The mixture A₁₀B₅ in a two-dimensional trap, with Gaussian forces

Ten bosons A of mass 4 and five bosons B of mass 3 move in ℝ², each with p²/2m + ½mx² (ħ = ω = 1). A pair at distance r has V = 0 for AA, V = 0.2 exp(−r²) for AB and V = −0.2 exp(−r²) for BB. E is the ground-state energy.

Bounds, including those on the pairs' levels, are rounded outwards (lower ones down, upper ones up); a tiny safety margin can shift even round values. The gap and percentages come from the printed numbers.

The total mass is 40 + 15 = 55. Post's identity makes H − 1 a sum of pair terms ½wp² + ½kr² + V, with k = mm′/55 and w = (m + m′)²/(55mm′). Bazley's projection certifies their levels.
pair | number | k | w | √(wk) | first order | level ≥
AA | 45 | 16/55 | 4/55 | 0.14545 | 0.1455 + 0 | 0.1454
AB | 50 | 12/55 | 49/660 | 0.1273 | 0.1273 + 0.1263 | 0.2429
BB | 10 | 9/55 | 4/55 | 0.1091 | 0.1091 − 0.1200 | −0.0207
So E ≥ 1 + 45 × 0.1454 + 50 × 0.2429 − 10 × 0.0207 = 19.4810.

The internal kinetic energy of A₁₀ and B₅ can be reshared, since any normalized mix of pᵢ − P/N, pⱼ − P′/N′ and two species' relative momentum is conjugate to r, with P and P′ their total momenta. A share s from N bosons of total mass M gives like pairs w = 4s/M, and n unlike pairs √w = Σ√(s(N − 1)²/Mn) + √((M + M′)²/55MM′n). A gives 0.88 (was 8/11) to AA and 0.12 (was 3/11) to AB; B gives 0.36 (was 8/11) to AB and 0.64 (was 3/11) to BB (0.26 s to optimize).
pair | w, rounded down | √(wk) | first order | level ≥
AA | 0.88 × 1/10 ≥ 0.088000 | 0.1600 | 0.1600 + 0 | 0.1599
AB | [√(0.12 × 81/2000) + √(0.36 × 8/375) + √(11/6000)]² ≥ 0.040066 | 0.09350 | 0.0935 + 0.1400 | 0.2209
BB | 0.64 × 4/15 ≥ 0.17066 | 0.1671 | 0.1671 − 0.0989 | 0.0601
Now E ≥ 1 + 45 × 0.1599 + 50 × 0.2209 + 10 × 0.0601 = 19.8415.

From above take exp(−½Σar²), with a = 0.3 for AA, 0.13 for AB and 0.26 for BB. A pair has ⟨r²⟩ = R and ⟨exp(−r²)⟩ = (1 + R)^(−1), where R is its resistance in a network of conductances a. Modes within A have stiffness 10 × 0.3 + 5 × 0.13 = 3.65 and within B have stiffness 10 × 0.13 + 5 × 0.26 = 2.6. Energies are rounded up.
pair | R | (1/2)a(1/m + 1/m′) | (1/2)kR | ⟨V⟩ | all such pairs
AA | 2/3.65 ≈ 0.54795 | 0.07500 | 0.07971 | 0 | 6.96195
AB | (9/10)/3.65 + (4/5)/2.6 + 1/6.500 ≈ 0.7081 | 0.03792 | 0.07725 | 0.11709 | 11.61300
BB | 2/2.6 ≈ 0.7692 | 0.08667 | 0.06294 | −0.11304 | 0.36570
With the centre of mass, E ≤ 19.9407.

So 19.8415 ≤ E ≤ 19.9407. The gap 0.0992 is 1.4% of the trial state's Σ|⟨V⟩| = 6.98, and resharing closed 78% of Post's. Gaussians of the unrounded widths overshoot the reshared levels by totals of 0.0050 for AA, 0.0865 for AB and 0.0073 for BB, leaving 0.0004 for the trial state's extra kinetic energy and rounding. Repulsion wins, as E is above the free 15.

Changing only AB gives:
V for AB | A's share to AB | Post | reshared | upper
−0.2 exp(−r²) | 0.41 | 6.986 | 7.101 | 7.125
0.1 exp(−r²) | 0.2 | 16.731 | 16.901 | 16.928
0.4 exp(−r²) | 0.11 | 23.961 | 24.480 | 25.413